Particular solutions in a convex pentagon

The vertices are A(6, 0), B(8, 6), C(5, 7), D(1, 7) and E(0, 1), anticlockwise. Enclose the lowest eigenvalues of the continuum −∇² with hard walls.

Bounds are rounded outwards (lower ones down, upper ones up), and the relative error ε is rounded up.

In polar coordinates about a corner, with θ = 0 on the next side and continuous across the polygon, write [ν] = J_ν(0.677r) sin νθ. If ν is a multiple of 180°/angle, this vanishes on both adjacent sides. The sum u of the terms below solves −∇²u = 0.677²u exactly, and is fitted to be small on the walls. Every fit starts from an accurate finite-element estimate of the level.

corner | angle | terms | r, θ at (4, 3.5) | value there
A | 98.97° | 1.1[1.819] − 0.51[3.637] | 4.031, 48.2° | 0.5405
B | 90° | −1.5[2] + 1.17[4] | 4.717, 50.4° | −0.7815
C | 161.57° | 0.89[1.114] + 0.26[2.228] − 2.59[3.342] − 0.53[4.456] | 3.640, 74.1° | 0.8552
D | 99.46° | 0.24[1.810] − 1.05[3.619] | 4.610, 50.1° | 0.1216
E | 90° | 0.6[2] − 0.56[4] | 4.717, 41.5° | 0.2664

side | u at its midpoint, corner by corner | proved bound on its size along the side
AB | −0.1906 + 0.3675 − 0.1792 = −0.0023 | 0.0069
BC | −0.0716 + 0.1195 − 0.0437 = 0.0042 | 0.0091
CD | −0.1892 − 0.0614 + 0.2527 = 0.0021 | 0.0091
DE | 0.2915 + 0.3942 − 0.6882 = −0.0025 | 0.016
EA | −0.4969 + 0.8994 − 0.4032 = −0.0007 | 0.0070

On the disc of radius 3 about (4, 3.5), the angular mean of u is 1.002 J₀(0.677r), whose square integrates to 1.002²π×3²(J₀² + J₁²), with J₀ = 0.206 and J₁ = 0.575 at the rim. So ‖u‖ ≥ 3.25. Then ε = (wall maximum)√area/‖u‖ ≤ 0.016√42.5/3.25 ≤ 0.033, and Moler–Payne puts a level between 0.677²/(1 ± ε), in [0.443, 0.474]. It is λ₁, since finite elements prove λ₂ ≥ 1.10. Longer sums, with the wavenumber refitted, give:

terms | relative error ε | lower | upper | time
16 | 0.0051 | 0.4567 | 0.4615 | 0.1 s
24 | 5.1×10⁻⁵ | 0.459093 | 0.459141 | 0.2 s
32 | 1.8×10⁻⁶ | 0.4591160 | 0.4591178 | 0.1 s
40 | 5.5×10⁻⁷ | 0.45911664 | 0.45911715 | 0.2 s

With one corner left out and all 32 terms placed at the others, ε is 0.016 without C (ν = 1.114), 0.0017 without A (ν = 1.819), 0.0014 without D (ν = 1.810), 2.3×10⁻⁵ without E (ν = 2) and 4.1×10⁻⁶ without B (ν = 2).

Higher levels are enclosed in the same way, and numbered by finite-element bounds on their neighbours.

level | the one before ≤ | the next ≥ | ε, 40 terms | enclosure
2 | 0.460 | 1.17 | 9.2×10⁻⁷ | 1.1118248 to 1.1118270
3 | 1.12 | 1.82 | 8.4×10⁻⁷ | 1.1895438 to 1.1895459
4 | 1.19 | 2.22 | 1.5×10⁻⁶ | 1.8500492 to 1.8500548